Uncertainty principles compared for a linear-plus-cubic potential in two dimensions

(a) A particle in two dimensions has H = −∇² + V with V = r³/4 − r (ħ²/2m = 1). E₀ is its lowest energy. Find which inequalities for the kinetic energy T bound E₀, and how well.
(b) As in (a), with V = r³ − r.
(c) As in (a), with V = 2r³ − r.

Bounds are rounded outwards (lower ones down, upper ones up). Gaps and percentages come from the rounded numbers as printed.

(a) The ground state has no node, so work among radial states. Here ∇²ψ = ψ″ + ψ′/r, with weight r.

The radial field r^q has divergence (q + 1)r^(q − 1), so Cauchy–Schwarz gives 4T⟨r^(2q)⟩ ≥ (q + 1)²⟨r^(q − 1)⟩². The power means ⟨r^k⟩^(1/k) grow with k.

Hardy, q = −1. T ≥ 0, so H ≥ U = r³/4 − r, and
  U + 7/9 = r³/4 − r + 7/9 = (r − 7/6)²(r/4 + 383/672) + (3/224)(r − 7/18)² ≥ 0
gives E₀ ≥ −7/9 > −0.778.

Coulomb, q = 0. With s = 1/⟨1/r⟩, T ≥ 1/(4s²). But ⟨r⟩ ≥ s points the wrong way for −r, so the minimum of s³/4 − s + 1/(4s²), about −0.6031, is not shown to be a bound.

Heisenberg, q = 1. With s = √⟨r²⟩, T ≥ 1/s², while ⟨r³⟩ ≥ s³ and ⟨r⟩ ≤ s. So ⟨H⟩ ≥ F = s³/4 − s + 1/s², and
  s²(F + 9/40) = s⁵/4 − s³ + 9s²/40 + 1 = s(s − 3/2)²(s²/4 + 3s/4 + 11/16) + (3/5)(s − 165/128)² + 49/16384 ≥ 0
gives E₀ ≥ −9/40 = −0.225.

Upper bound. The mean energy of any trial state is at least E₀. The state ψ = e^(−a²r²/2) has ⟨rⁿ⁺²⟩/⟨rⁿ⟩ = (n + 2)/(2a²) and ⟨r⟩ = √π/(2a), and kinetic energy a². So ⟨H⟩ = a² + 3√π/(16a³) − √π/(2a), which has a minimum near a = 0.755, and a = 3/4 gives E₀ ≤ 9/16 + 4√π/9 − 2√π/3 = 9/16 − 2√π/9 < 0.169.

So −0.225 ≤ E₀ ≤ 0.169, a gap of 44% of the zero-point energy (0.904). Numerically (uncertified) E₀ ≈ 0.1337. On the same scale the lower bounds −0.778 and −0.225 miss it by 101% and 40%, and the upper by 3.9%.

(b) Hardy, q = −1. T ≥ 0, so H ≥ U = r³ − r, and
  U + 2/5 = r³ − r + 2/5 = r(r − 1/2)² + (r − 5/8)² + 3/320 ≥ 0
gives E₀ ≥ −2/5 = −0.4.

Coulomb, q = 0. With s = 1/⟨1/r⟩, T ≥ 1/(4s²). But ⟨r⟩ ≥ s points the wrong way for −r, so the minimum of s³ − s + 1/(4s²), about 0.1024, is not shown to be a bound.

Heisenberg, q = 1. With s = √⟨r²⟩, T ≥ 1/s², while ⟨r³⟩ ≥ s³ and ⟨r⟩ ≤ s. So ⟨H⟩ ≥ F = s³ − s + 1/s², and
  s²(F − 1) = s⁵ − s³ − s² + 1 = (s − 1)²(s³ + 2s² + 2s + 1) ≥ 0
gives E₀ ≥ 1.

Upper bound. The state ψ = e^(−a²r²/2) has ⟨rⁿ⁺²⟩/⟨rⁿ⟩ = (n + 2)/(2a²) and ⟨r⟩ = √π/(2a), and kinetic energy a². So ⟨H⟩ = a² + 3√π/(4a³) − √π/(2a), which has a minimum near a = 1.08, and a = 9/8 gives E₀ ≤ 81/64 + 128√π/243 − 4√π/9 = 81/64 + 20√π/243 < 1.412.

So 1.000 ≤ E₀ ≤ 1.412, a gap of 23% of the zero-point energy (1.76). Numerically (uncertified) E₀ ≈ 1.3781. On the same scale the lower bounds −0.400 and 1.000 miss it by 101% and 21%, and the upper by 1.9%.

(c) Hardy, q = −1. T ≥ 0, so H ≥ U = 2r³ − r, and
  U + 5/18 = 2r³ − r + 5/18 = 2r(r − 2/5)² + (8/5)(r − 5/12)² + r/75 ≥ 0
gives E₀ ≥ −5/18 > −0.278.

Coulomb, q = 0. With s = 1/⟨1/r⟩, T ≥ 1/(4s²). But ⟨r⟩ ≥ s points the wrong way for −r, so the minimum of 2s³ − s + 1/(4s²), about 0.4884, is not shown to be a bound.

Heisenberg, q = 1. With s = √⟨r²⟩, T ≥ 1/s², while ⟨r³⟩ ≥ s³ and ⟨r⟩ ≤ s. So ⟨H⟩ ≥ F = 2s³ − s + 1/s², and
  s²(F − 7/4) = 2s⁵ − s³ − 7s²/4 + 1 = s(s − 5/6)²(2s² + 10s/3 + 19/6) + (131/108)(s − 475/524)² + 743/226368 ≥ 0
gives E₀ ≥ 7/4 = 1.75.

Upper bound. The state ψ = e^(−a²r²/2) has ⟨rⁿ⁺²⟩/⟨rⁿ⟩ = (n + 2)/(2a²) and ⟨r⟩ = √π/(2a), and kinetic energy a². So ⟨H⟩ = a² + 3√π/(2a³) − √π/(2a), which has a minimum near a = 1.27, and a = 5/4 gives E₀ ≤ 25/16 + 96√π/125 − 2√π/5 = 25/16 + 46√π/125 < 2.215.

So 1.750 ≤ E₀ ≤ 2.215, a gap of 19% of the zero-point energy (2.46). Numerically (uncertified) E₀ ≈ 2.1904. On the same scale the lower bounds −0.278 and 1.750 miss it by 100% and 18%, and the upper by 1.0%.